A band-filling lower bound for the Hubbard model on the diamond lattice at n = 3/8

Spin-½ electrons move on an infinite three-dimensional lattice with sites A and B in each cell. Each cell's bonds, with the far end's cell offset in brackets, are A–B, B–A(1,0,0), B–A(0,1,0), B–A(0,0,1). Each site has four bonds.

  H = −Σ_bonds t T_ij + Σ_sites U d_i,

with T_ij = Σ_σ (c†_iσ c_jσ + h.c.), n_i = n_i↑ + n_i↓ and d_i = n_i↑ n_i↓. Here t = 1 and U = 8. There are n = 3/8 electrons per site, or 3/4 per cell, and e is the ground-state energy per site. How well does Pauli's principle for the Hubbard operators bound e?

Bounds are rounded outwards (lower ones down, upper ones up). Gaps and percentages come from the printed numbers.

All sites are equivalent, so a ground state averaged over lattice symmetries and spin rotations has ⟨n_iσ⟩ = 3/16. Split c_σ into ξ_σ = c_σ(1 − n_−σ) and η_σ = c_σ n_−σ. Their mean anticommutators are 13/16 and 3/16, with no cross term. On a site Σ_σ η†η = 2d and ξ†η = 0, so for any μ and λ, H − μN is a quadratic form in (ξ, η). Each level ε of the hopping matrix gives it the block [[ε − μ, ε − λ], [ε − λ, ε − μ + 4]]. Since 0 ≤ A†A ≤ {A, A†} for any sum A of these operators, the matching block of occupations lies between 0 and diag(13/16, 3/16). Its least energy f is the sum of the negative eigenvalues of that diagonal matrix times the form's block. They solve E² − τE + D = 0, with τ the product's trace and D its determinant. With both spins,
  e ≥ 0.375μ + 2 avg f(ε),
where avg is the mean over the levels.

At wave vector k the levels solve ε² − 4 − 2 cos k₁ − 2 cos k₂ − 2 cos k₃ − 2 cos(k₁ − k₃) − 2 cos(k₁ − k₂) − 2 cos(k₂ − k₃) = 0. Let w sum the products of t over the walks of j steps from A to each site. By j:
    1: 1 on B(−1,0,0), B(0,−1,0), B(0,0,−1), B. Σw² = 4.
    2: 4 on A; 1 on A(−1,0,0), A(−1,0,1), A(−1,1,0), A(0,−1,0), A(0,−1,1), A(0,0,−1), A(0,0,1), A(0,1,−1), A(0,1,0), A(1,−1,0), A(1,0,−1), A(1,0,0). Σw² = 28.
    3: 7 on 4 sites; 2 on 12 sites; 1 on 12 sites. Σw² = 256.
    4: 28 on A; 12 on 12 sites; 4 on 6 sites; 2 on 24 sites; 1 on 12 sites. Σw² = 2716.
    5: 64 on 4 sites; 30 on 12 sites; 17 on 12 sites; 6 on 16 sites; 3 on 24 sites; 2 on 12 sites; 1 on 12 sites. Σw² = 31504.
    6: 256 on A; 141 on 12 sites; 72 on 6 sites; 42 on 24 sites; 24 on 12 sites; 9 on 24 sites; 6 on 8 sites; 3 on 48 sites; 1 on 12 sites. Σw² = 387136.
The moment M_j = avg ε^j is (−1)^j w at the start, and M_2j = Σw². So M_2 = 4, M_4 = 28, M_6 = 256 and M_8 = 2716, and odd ones vanish.

A site's |t| add up to 4, so x = ε/4 lies in [−1, 1], and any polynomial p(x) ≤ f there gives a bound. It suffices that p ≤ 0, p ≤ τ and p² − τp + D ≥ 0, which exact root isolation confirms. The mean of x^j is M_j/4^j.
  μ = −1.5, λ = −3: τ = ε + 2.25, D = (39/256)ε − 117/1024, p = −1.34x² + 0.671x − 0.085, and −0.5625 + 2(−0.085 − 1.34 × 0.25) gives e ≥ −1.4025.
  μ = −2, λ = −2.8: τ = ε + 2.75, D = 0.365625ε + 0.63375, p = −1.045x⁴ + 1.091x³ − 0.146x² − 0.072x − 0.005, and −0.75 + 2(−0.005 − 0.146 × 0.25 − 1.045 × 0.109375) gives e ≥ −1.0616.
  μ = −1.9, λ = −2.7: τ = ε + 2.65, D = 0.365625ε + 1911/3200, p = 1.623x⁶ − 0.52x⁵ − 2.735x⁴ + 1.571x³ + 0.22x² − 0.139x − 0.021, and −0.7125 + 2(−0.021 + 0.22 × 0.25 − 2.735 × 0.109375 + 1.623 × 0.0625) gives e ≥ −1.0400.
For the last, with each entry rounded from its exact value:
ε | τ | D | roots | f | p
−4 | −1.350 | −0.865 | −1.824, 0.474 | −1.824 | −1.825
−3 | −0.350 | −0.500 | −0.903, 0.553 | −0.903 | −0.909
−2 | 0.650 | −0.134 | −0.165, 0.815 | −0.165 | −0.222
−1 | 1.650 | 0.232 | 0.155, 1.495 | 0 | −0.007
0 | 2.650 | 0.597 | 0.249, 2.401 | 0 | −0.021
1 | 3.650 | 0.963 | 0.286, 3.364 | 0 | −0.028
2 | 4.650 | 1.328 | 0.306, 4.344 | 0 | −0.001
3 | 5.650 | 1.694 | 0.318, 5.332 | 0 | −0.039
4 | 6.650 | 2.060 | 0.326, 6.324 | 0 | −0.001

Upper bounds come from trial states. Uncorrelated sites, filled at random so as to minimize just the on-site terms, have energy 0. A Hartree–Fock state (local spins up to 0.19, a net spin of 0.19 per site) gives e ≤ −0.8087. Separate rods holding 3/4 of the bonds, in matrix-product states of bond dimension 50, give e ≤ −0.7404. A gap is the distance from a lower bound to −0.8087, relative to the energy 0.8087 gained over the uncorrelated sites.

Higher degrees use longer walks:
highest degree allowed | μ | λ | lower bound | gap | seconds
2 | −1.5 | −3 | −1.4025 | 73% | 0.1
4 | −2 | −2.8 | −1.0616 | 31% | 0.1
6 | −1.9 | −2.7 | −1.0400 | 29% | 0.1
8 | −2.03 | −2.67 | −1.0199 | 26% | 0.1
12 | −1.88 | −2.54 | −0.9970 | 23% | 0.2
16 | −1.91 | −2.49 | −0.9902 | 22% | 0.3
24 | −1.9 | −2.45 | −0.9847 | 22% | 0.5

Bounding the two parts of H separately gives −1.0280 for the free band (at degree 24) and 0 for the on-site term, a gap of 27%. The table's last row closes 20% of that. With λ = μ, so that no multiple of ξ†η = 0 is added to H − μ Σ c†c, degree 24 gives −1.0032 in place of −0.9847.

Anderson's bound instead spreads one cell of H − μN over equivalent terms of an operator h on the sites B000 A001 B001 A010 B010 A011, numbered from 1, and takes its lowest level over all particle numbers. Sites are named by position, so B100 is site B of cell (1,0,0). The best weights, at μ = −1.18, round to
  h = −4(T_12 + T_14 + T_23 + T_36 + T_45 + T_56)/6 + 16(d_1 + d_2 + d_3 + d_4 + d_5 + d_6)/6 + 2.36(n_1 + n_2 + n_3 + n_4 + n_5 + n_6)/6.
With 0, 1, 2, … electrons the lowest levels are about 0.00, −0.94, −1.670, −1.669, −1.56, −0.94, −0.09, 2.52, 5.35, 8.69, 12.14, 16.33, 20.72. The proved minimum gives e ≥ [−1.6697 − 1.18 × 0.75]/2 ≥ −1.2774. A separate certificate, not shown, has less rounded coefficients, and its own minimum over all particle numbers gives −1.2773.
Below, n varies, and new upper bounds are from mean-field states.
n | separate parts | degree 24 | cluster | upper bound
1/4 | −0.7513 | −0.7348 | −0.9475 | −0.6273
3/8 | −1.0280 | −0.9847 | −1.2773 | −0.8087
1/2 | −1.2650 | −1.1729 | −1.4248 | −0.8988
3/4 | −1.6306 | −1.2439 | −1.5089 | −0.7449
1 | −1.8029 | −0.7694 | −1.2230 | −0.4782
The cluster never beats the degree-24 bound here.

Result: −0.9847 ≤ e ≤ −0.8087, a gap of 22%. The lower bound comes from band filling at degree 24, by a separate certificate that is not shown.